BC¹⁰⁺ at a bond length of 0.4: bounding the electron's mean position along the axis from both sides by a moment bootstrap

An electron moves around two fixed nuclei on the z axis: A, of charge 6, at z = −0.2, and B, of charge 5, at z = 0.2. Its distances are a from A and b from B. E is the ground-state energy. In atomic units, without the constant Coulomb energy between A and B,
  H = −∇²/2 + V, with V = −6/a − 5/b.
Take it as known from a trial state that E ≤ −32.3179. The trial state's other means are not bounds, however. The task is to bound the electron's mean position along the axis in the exact state, without a basis set.

Use the prolate spheroidal coordinates λ = 5(a + b)/2 and μ = 5(a − b)/2, and let p = λ² − μ², so that λ ≥ 1, −1 ≤ μ ≤ 1 and V = 5μ/p − 55λ/p. The lowest state is unique and has no nodes, so it is a function of λ and μ. With Δ = ∇²,
  |∇λ|² = 25(λ² − 1)/p, |∇μ|² = 25(1 − μ²)/p, ∇λ·∇μ = 0, Δλ = 50λ/p, Δμ = −50μ/p.
The quantity to bound is the mean of O = λμ/5. In the trial state, which comes from a large variational calculation, this mean is about −0.064 (computed).

Let ψ be the lowest state, ⟨X⟩ the mean of X with weight |ψ|², and g = ∇ ln ψ. For any function f, ⟨f(H − E)⟩ = 0, which after integrating by parts reads
  ⟨f|g|²/2 + f(V − E) − Δf/4⟩ = 0.
For any vector field Y, integrating by parts gives
  ⟨Y·g + div Y/2⟩ = 0,
where div(h∇v) = ∇h·∇v + hΔv. Here Y and ∇f must stay bounded near the charges, have no jumps, and grow at most like a power, so that no boundary term is left. The bootstrap keeps a few of these identities, forgets that they come from a wave function, and allows any probability distribution of the configuration and of g that satisfies them. The bound is the most extreme mean of any allowed distribution. An identity that this distribution already satisfies can't improve it alone. One that it violates may not either, if other distributions tie with it. To prove a bound, add the identities with multipliers, so that f and Y become sums. Completing the square in g gives
  ⟨f(V − E) − Δf/4 + div Y/2 − |Y|²/(2f)⟩ ≤ 0, provided that f ≥ 0.
As f ≥ 0, this stays true with E raised to −32.3179. Call the function in these brackets U. Then if O + U ≥ C everywhere, ⟨O⟩ ≥ C, and if O − U ≤ C everywhere, ⟨O⟩ ≤ C. “Proved” means that this was verified rigorously for all configurations by Bernstein subdivision. Proved bounds are rounded outwards. Limits are for ε → 0⁺, and a vanishing probability can still add to a mean that is large there. The distributions are rounded, so they meet even the kept identities only to within about 3% of their terms.

Each round scans a list of 26 simple identities for single additions, taking each f with its matching Y. It also looks for groups, by adding all the identities up to some degree and, if they gain, dropping the least useful in turn. It sets aside additions that gain too little, are numerically doubtful, or would bring more than 6 new identities or 14 in all. Of the rest it keeps the one with the largest estimate of ln(old gap/new gap)/(n + 1), even if another has a better bound. Here n is the number of identities added, and the gap is to the trial state's mean of O. Any other additions shown are picked afterwards, and only if their bounds are worse and don't nearly tie. The tests on the distributions also come afterwards, and play no part in the choice.

First the lower bound. Start with (1) and (2):
  (1) f = 1: ⟨|g|²⟩/2 + 5⟨μ/p⟩ − 55⟨λ/p⟩ − E = 0.
  (2) Y = ∇λ: ⟨∇λ·g⟩ + 25⟨λ/p⟩ = 0.
No bound is found with these alone, so the search first adds (3) and (4):
  (3) Y = μ∇μ: ⟨μ∇μ·g⟩ + 25⟨1/p⟩/2 − 75⟨μ²/p⟩/2 = 0.
  (4) f = λ: ⟨λ|g|²⟩/2 − 25⟨λ/p⟩/2 − 55⟨λ²/p⟩ + 5⟨λμ/p⟩ − E⟨λ⟩ = 0.
With f = 0.006 + 0.0062λ and Y = 0.02∇λ − 0.02μ∇μ, ⟨O⟩ ≥ −0.34 is proved.

Round 1. Some of the candidate identities:
  (5) f = μ: ⟨μ|g|²⟩/2 + 25⟨μ/p⟩/2 − 55⟨λμ/p⟩ + 5⟨μ²/p⟩ − E⟨μ⟩ = 0.
  (6) Y = μ∇λ: ⟨μ∇λ·g⟩ + 25⟨λμ/p⟩ = 0.
  (7) Y = λ∇λ: ⟨λ∇λ·g⟩ + 75⟨λ²/p⟩/2 − 25⟨1/p⟩/2 = 0.
  (8) Y = μ²∇λ: ⟨μ²∇λ·g⟩ + 25⟨λμ²/p⟩ = 0.
  (9) Y = λ∇μ: ⟨λ∇μ·g⟩ − 25⟨λμ/p⟩ = 0.
  (10) Y = ∇μ: ⟨∇μ·g⟩ − 25⟨μ/p⟩ = 0.
Adding identities to those kept so far would give (computed):
  (8): ⟨O⟩ ≥ −0.319
  (7): ⟨O⟩ ≥ −0.325
  (5), (6), (7) and (9): ⟨O⟩ ≥ −0.144
  (10): ⟨O⟩ ≥ −0.297
Keep (5), (6), (7) and (9). Leaving one of them out would give, for example (computed):
  (5), (6) and (7) alone: ⟨O⟩ ≥ −0.250
  (5), (6) and (9) alone: ⟨O⟩ ≥ −0.176
With f = 0.0122 + 0.016λ − 0.021μ and Y = (0.029 + 0.02λ − 0.022μ)∇λ + (0.014λ − 0.034μ)∇μ, ⟨O⟩ ≥ −0.147 is proved.

Round 2. Some of the candidate identities:
  (11) f = λμ: ⟨λμ|g|²⟩/2 + 5⟨λμ²/p⟩ − 55⟨λ²μ/p⟩ − E⟨λμ⟩ = 0.
  (12) Y = λμ∇λ: ⟨λμ∇λ·g⟩ + 75⟨λ²μ/p⟩/2 − 25⟨μ/p⟩/2 = 0.
Adding identities to those kept so far would give (computed):
  (11) and (12): ⟨O⟩ ≥ −0.110
  (10): ⟨O⟩ ≥ −0.136
Keep (11) and (12). Leaving one of them out would give, for example (computed):
  (11) alone: ⟨O⟩ ≥ −0.124
  (12) alone: ⟨O⟩ ≥ −0.132
With f = 0.0252 + 0.0096λ − 0.013μ − 0.0082λμ and Y = (0.0416 + 0.014λ − 0.017μ − 0.009λμ)∇λ + (0.017λ − 0.0366μ)∇μ, ⟨O⟩ ≥ −0.113 is proved.
The allowed distribution with the smallest ⟨O⟩ is about this one (computed), which no wave function has:
  probability 0.532 at λ = 1.31, μ = −0.64 (0.13 from A), with g = −1.48∇λ − 0.863∇μ
  probability 0.28 at λ = 1.25, μ = 0.59 (0.13 from B), with g = −1.81∇λ + 0.015∇μ
  probability 0.15 at λ = 1.79, μ = −1 (on the axis, 0.16 from A), with g = −1.42∇λ − 0.957∇μ
  probability 0.038 at λ = 2, μ = 1 (on the axis, 0.20 from B), with g = −2.31∇λ + 0.17∇μ
  probability 0.13ε at λ = 1/ε + 1, μ = −1 (far away, on the axis, on the side of A), with g = −1.29∇λ − 0.955∇μ
  probability 0.012ε at λ = 1/ε + 1, μ = 1 (far away, on the axis, on the side of B), with g = −3.6∇λ − 12.1∇μ

Round 3. Some of the candidate identities, tested on this distribution with E = −32.3179:
  (13) Y = λμ∇μ: ⟨λμ∇μ·g⟩ + 25⟨λ/p⟩/2 − 75⟨λμ²/p⟩/2 = 0.
    Here the left side is 4.4 + 12.1 − 17.5 ≈ −1.0.
  (14) f = μ²: ⟨μ²|g|²⟩/2 − 25⟨1/p⟩/2 + 75⟨μ²/p⟩/2 − 55⟨λμ²/p⟩ + 5⟨μ³/p⟩ − E⟨μ²⟩ = 0.
    Here the left side is 12.4 − 9.0 + 12.3 − 25.6 − 0.6 + 16.3 ≈ 5.8.
  (8) as above.
    Here the left side is −14.0 + 11.6 ≈ −2.4.
  (15) Y = μ²∇μ: ⟨μ²∇μ·g⟩ + 25⟨μ/p⟩ − 50⟨μ³/p⟩ = 0.
    Here the left side is −2.10 − 4.50 + 5.74 ≈ −0.86.
  (16) f = λ²: ⟨λ²|g|²⟩/2 + 25⟨1/p⟩/2 − 75⟨λ²/p⟩/2 − 55⟨λ³/p⟩ + 5⟨λ²μ/p⟩ − E⟨λ²⟩ = 0.
    Here the left side tends to +∞.
  (10) as above.
    Here the left side is −5.13 + 4.50 ≈ −0.63.
Adding identities to those kept so far would give (computed):
  (13): ⟨O⟩ ≥ −0.104
  (8), (14), (15) and (16): ⟨O⟩ ≥ −0.080
  (10): ⟨O⟩ ≥ −0.102
Keep (8), (14), (15) and (16). Leaving one of them out would give, for example (computed):
  (8), (14) and (15) alone: ⟨O⟩ ≥ −0.099
  (8), (14) and (16) alone: ⟨O⟩ ≥ −0.086
With f = 0.0628 − 0.0007λ − 0.02754μ + 0.001λ² − 0.0125λμ + 0.0125μ² and Y = (0.0831 + 0.008λ − 0.0391μ − 0.016λμ + 0.018μ²)∇λ + (0.018λ − 0.0542μ + 0.016μ²)∇μ, ⟨O⟩ ≥ −0.0806 is proved.

Now the upper bound. Start with (1) and (2).
No bound is found with these alone, so the search first adds (3) and (4).
With f = 0.047 + 0.0062λ and Y = 0.08∇λ − 0.06μ∇μ, ⟨O⟩ ≤ 0.21 is proved.
The allowed distribution with the largest ⟨O⟩ is about this one (computed), which no wave function has:
  probability 0.86 at λ = 1.61, μ = 0.69 (0.18 from B), with g = −1.4∇λ + 0.727∇μ
  probability 0.14 at λ = 1.03, μ = −0.74 (0.058 from A), with g = −1.5∇λ − 0.832∇μ
  probability 0.17ε at λ = 1/ε + 1, μ = 1 (far away, on the axis, on the side of B), with g = 0

Round 1. Some of the candidate identities, tested on this distribution with E = −32.3179:
  (9) as above.
    Here the left side is 3.59 − 6.09 ≈ −2.50.
  (10) as above.
    Here the left side is 1.30 − 1.97 ≈ −0.67.
  (5) as above.
    Here the left side is 10.8 + 1.0 − 13.4 + 1.7 + 15.8 ≈ 15.9.
  (7) as above.
    Here the left side is −37.1 + 50.4 − 8.5 ≈ 4.8.
  (6) as above.
    Here the left side is −15.2 + 6.1 ≈ −9.1.
Adding identities to those kept so far would give (computed):
  (9): ⟨O⟩ ≤ 0.199
  (10): no gain (meaning under about 1% of what is left to gain)
  (5) and (7): ⟨O⟩ ≤ 0.076
  (5) and (6): ⟨O⟩ ≤ 0.115
Keep (5) and (7). Leaving one of them out would give, for example (computed):
  (5) alone: ⟨O⟩ ≤ 0.122
  (7) alone: ⟨O⟩ ≤ 0.193
With f = 0.0245 + 0.0221λ + 0.008μ and Y = (0.048 + 0.03λ)∇λ − 0.05μ∇μ, ⟨O⟩ ≤ 0.08 is proved.
The allowed distribution with the largest ⟨O⟩ is about this one (computed), which no wave function has:
  probability 0.549 at λ = 1.33, μ = 0.68 (0.13 from B), with g = −1.48∇λ + 0.573∇μ
  probability 0.42 at λ = 1.36, μ = −0.71 (0.13 from A), with g = −1.82∇λ − 0.726∇μ
  probability 0.031 at λ = 2.3, μ = 1 (on the axis, 0.26 from B), with g = −1.4∇λ + 0.6∇μ
  probability 0.21ε at λ = 1/ε + 1, μ = 1 (far away, on the axis, on the side of B), with g = −1.36∇λ

Round 2. Some of the candidate identities, tested on this distribution with E = −32.3179:
  (17) f = λ³: ⟨λ³|g|²⟩/2 + 75⟨λ/p⟩/2 − 75⟨λ³/p⟩ − 55⟨λ⁴/p⟩ + 5⟨λ³μ/p⟩ − E⟨λ³⟩ = 0.
    Here the left side tends to +∞.
  (18) Y = λ³∇λ: ⟨λ³∇λ·g⟩ + 125⟨λ⁴/p⟩/2 − 75⟨λ²/p⟩/2 = 0.
    Here the left side tends to −∞.
  (14) as above.
    Here the left side is 11.3 − 9.2 + 13.5 − 26.9 + 0.1 + 16.0 ≈ 4.8.
  (8) as above.
    Here the left side is −12.7 + 12.2 ≈ −0.5.
  (10) as above.
    Here the left side is 0.43 − 1.78 ≈ −1.35.
  (6) as above.
    Here the left side is −0.65 + 2.38 ≈ 1.73.
Adding identities to those kept so far would give (computed):
  (17) and (18): ⟨O⟩ ≤ 0.029
  (8) and (14): ⟨O⟩ ≤ 0.038
  (10): ⟨O⟩ ≤ 0.074
  (6): ⟨O⟩ ≤ 0.072
Keep (17) and (18). Leaving one of them out would give, for example (computed):
  (17) alone: ⟨O⟩ ≤ 0.041
With f = 0.0894 − 0.0236λ + 0.0102μ + 0.0027λ³ and Y = (0.105 − 0.02λ + 0.004λ³)∇λ − 0.06μ∇μ, ⟨O⟩ ≤ 0.033 is proved.

Round 3. Some of the candidate identities:
  (19) Y = λ²∇μ: ⟨λ²∇μ·g⟩ − 25⟨λ²μ/p⟩ = 0.
Adding identities to those kept so far would give (computed):
  (8) and (14): ⟨O⟩ ≤ −0.005
  (6): no gain
  (19): ⟨O⟩ ≤ 0.025
  (13): no gain
Keep (8) and (14). Leaving one of them out would give, for example (computed):
  (8) alone: no gain
  (14) alone: ⟨O⟩ ≤ 0.017
With f = 0.0623 − 0.003λ + 0.0094μ + 0.014μ² + 0.0014λ³ and Y = (0.0799 + 0.005λ + 0.016μ² + 0.002λ³)∇λ − 0.0473μ∇μ, ⟨O⟩ ≤ −0.002 is proved.
The allowed distribution with the largest ⟨O⟩ is about this one (computed), which no wave function has:
  probability 0.673 at λ = 1.28, μ = −0.49 (0.16 from A), with g = −1.57∇λ − 0.39∇μ
  probability 0.17 at λ = 2.01, μ = 0.28 (0.35 from B), with g = −1.51∇λ + 0.19∇μ
  probability 0.13 at λ = 2.7, μ = 1 (on the axis, 0.34 from B), with g = −1.41∇λ + 0.45∇μ
  probability 0.027 at λ = 1.57, μ = −1 (on the axis, 0.11 from A), with g = −1.65∇λ − 0.7∇μ
  probability 0.23ε at λ = 1 + ε, μ = 1 (at B), with g = −1.22∇λ + 0.562∇μ

Round 4. Some of the candidate identities, tested on this distribution with E = −32.3179:
  (6) as above.
    Here the left side is 1.06 − 3.40 ≈ −2.34.
  (10) as above.
    Here the left side is −3.38 + 2.66 ≈ −0.72.
  (15) as above.
    Here the left side is −0.84 − 2.66 − 3.08 ≈ −6.58.
Adding identities to those kept so far would give (computed):
  (6): ⟨O⟩ ≤ −0.009
  (6), (10) and (15): ⟨O⟩ ≤ −0.034
  (10): ⟨O⟩ ≤ −0.006
Keep (6), (10) and (15). Leaving one of them out would give, for example (computed):
  (6) and (10) alone: ⟨O⟩ ≤ −0.012
  (10) and (15) alone: ⟨O⟩ ≤ −0.020
With f = 0.09348 − 0.0073λ + 0.0384μ + 0.013μ² + 0.00084λ³ and Y = (0.1188 + 0.00001λ + 0.04μ + 0.016μ² + 0.001λ³)∇λ + (0.019 − 0.062μ − 0.025μ²)∇μ, ⟨O⟩ ≤ −0.032 is proved.

Together, −0.0806 ≤ ⟨O⟩ ≤ −0.032.